Bounds on the torsion barrier of HSiSH

HSiSH is a chain H–Si–S–H′ with dihedral angle τ (0° is cis), with z pointing from Si to S and H in the yz plane on the +y side. The geometries, and the symmetries whose lowest states are wanted, are (each labelled in its own group):
τ | Si–H | Si–S | S–H′ | ∠HSiS | ∠H′SSi | state | configuration
0° | 1.53 Å | 2.16 Å | 1.36 Å | 95° | 102° | ¹A′ in Cs | 11a′² 12a′² 3a″² 13a′²
90° | 1.54 Å | 2.23 Å | 1.36 Å | 98° | 89° | ¹A in C₁ | 13a² 14a² 15a² 16a²
180° | 1.53 Å | 2.15 Å | 1.36 Å | 90° | 98° | ¹A′ in Cs | 11a′² 12a′² 3a″² 13a′²

At each geometry Ĥ is the Coulomb Hamiltonian of 8 electrons (24 more are frozen) in 8 orbitals: the highest occupied orbitals of restricted Hartree–Fock in cc-pVTZ, and the virtual combinations that complete the STO-3G space by largest overlap. Its rounded integrals define a finite-basis problem, not the continuum one. Bound the energy differences, in mEh, from k Lanczos steps on each Hartree–Fock (HF) determinant. Bounds are rounded outwards. Widths are taken from the printed bounds; other table entries, intermediate steps and diagnostics use unrounded values.

As exceptions, Ritz differences, bounds on differences and percentages based on them come from bounds that are already rounded. The percentage after “at least” is rounded down.

Count each spectrum from its own HF energy (−687.640 Eh at 180°), so that the first Lanczos element is a₁ = 0. Later diagonal elements are a_k, and off-diagonal ones b_k. β is the second level rounded down, proved by an untimed Cholesky factorization of the whole matrix with its lowest state lifted. Percentages are the largest uncertified weights of excitations.
τ | HF energy | states | second level | β | largest part of b₁² | b₁ | a₂ | b₂
0° | 3.67607 | 924 | 85% 3a″ → 4a″ | 242 | 17% 11a′² → 15a′² | 190.83 | 1189.40 | 395.91
90° | 26.36692 | 1764 | 95% 16a → 17a | 138 | 30% 13a² → 19a² | 182.24 | 1165.03 | 350.05
180° | 0 | 924 | 85% 3a″ → 4a″ | 243 | 21% 11a′² → 15a′² | 188.12 | 1175.01 | 403.22

The lowest Ritz value U is an upper bound, and Temple's U − σ²/(β − U) a lower one. Lehmann's, the best from the same moments, is the lowest level after adding the diagonal element that makes β an eigenvalue. Take k = 2. At 180°, U = 1175.01/2 − √(1175.01²/4 + 188.12²) ≈ −29.38, with the residual σ = 403.22×29.38/√(188.12² + 29.38²) = 62.22, so Temple gives −29.38 − 62.22²/272.38 ≈ −43.6. Lehmann's extra element is 243 + 403.22²/(1175.01 − 243 + 188.12²/243) = 393.9, which gives −42.0. At 90°, U = 1165.03/2 − √(1165.03²/4 + 182.24²) ≈ −27.84, with the residual σ = 350.05×27.84/√(182.24² + 27.84²) = 52.86, so Temple gives −27.84 − 52.86²/165.84 ≈ −44.7. Lehmann's extra element is 138 + 350.05²/(1165.03 − 138 + 182.24²/138) = 234.7, which gives −43.3.

To enclose the difference between 90° and 180° (uncertified, 28.69), start from that of the HF energies, add a bound on the first one's correlation energy, and subtract the opposite bound on the second's. The correlation energies shown use Lehmann's bound:
k | ms | correlation, 180° | correlation, 90° | Ritz difference (no bound) | Temple | Lehmann | width/difference
1 | 4 | [−145.7, 0] | [−240.7, 0] | 26.4 | [−214.4, 172.1] | [−214.4, 172.1] | 13
2 | 9 | [−42.0, −29.3] | [−43.3, −27.8] | 27.9 | [10.9, 42.2] | [12.3, 40.6] | 0.99
3 | 14 | [−35.2, −31.8] | [−34.2, −29.8] | 28.37 | [21.8, 33.4] | [23.9, 31.8] | 0.28
4 | 18 | [−34.0, −32.7] | [−32.3, −30.6] | 28.47 | [25.1, 31.1] | [26.7, 29.8] | 0.11
6 | 28 | [−33.45, −33.22] | [−31.29, −30.95] | 28.64 | [27.88, 29.24] | [28.29, 28.87] | 0.020
8 | 40 | [−33.357, −33.318] | [−31.059, −31.015] | 28.67 | [28.603, 28.759] | [28.625, 28.709] | 0.0029

Against the uncertified −33.34 and −31.02, the printed upper bounds at k = 4 are off by 0.64 and 0.42, which cancel to 0.22 in their difference. In the enclosure they add, along with Lehmann's 0.66 and 1.28, to 3 before its own rounding. The first row to prove that 90° lies above 180° is k = 2. Correlation within this space raises the difference by at least 8.5%.

τ | largest weights (uncertified) | correlation, k = 8 | above 180° | kJ/mol | CCSD(T), kJ/mol
0° | 96% RHF | [−33.763, −33.724] | [3.231, 3.310] | [8.48, 8.70] | 10.4
90° | 97% RHF | [−31.059, −31.015] | [28.625, 28.709] | [75.15, 75.38] | 74.6
180° | 96% RHF | [−33.357, −33.318] | 0 | 0 | 0

No other symmetry of the same spin in this space falls below these bounds. So in this model any path from 180° through the 90° geometry climbs at least 75.15 kJ/mol; other paths are not bounded. The last column, uncertified, correlates the valence electrons in all of cc-pVTZ. It agrees to 1% for 90°.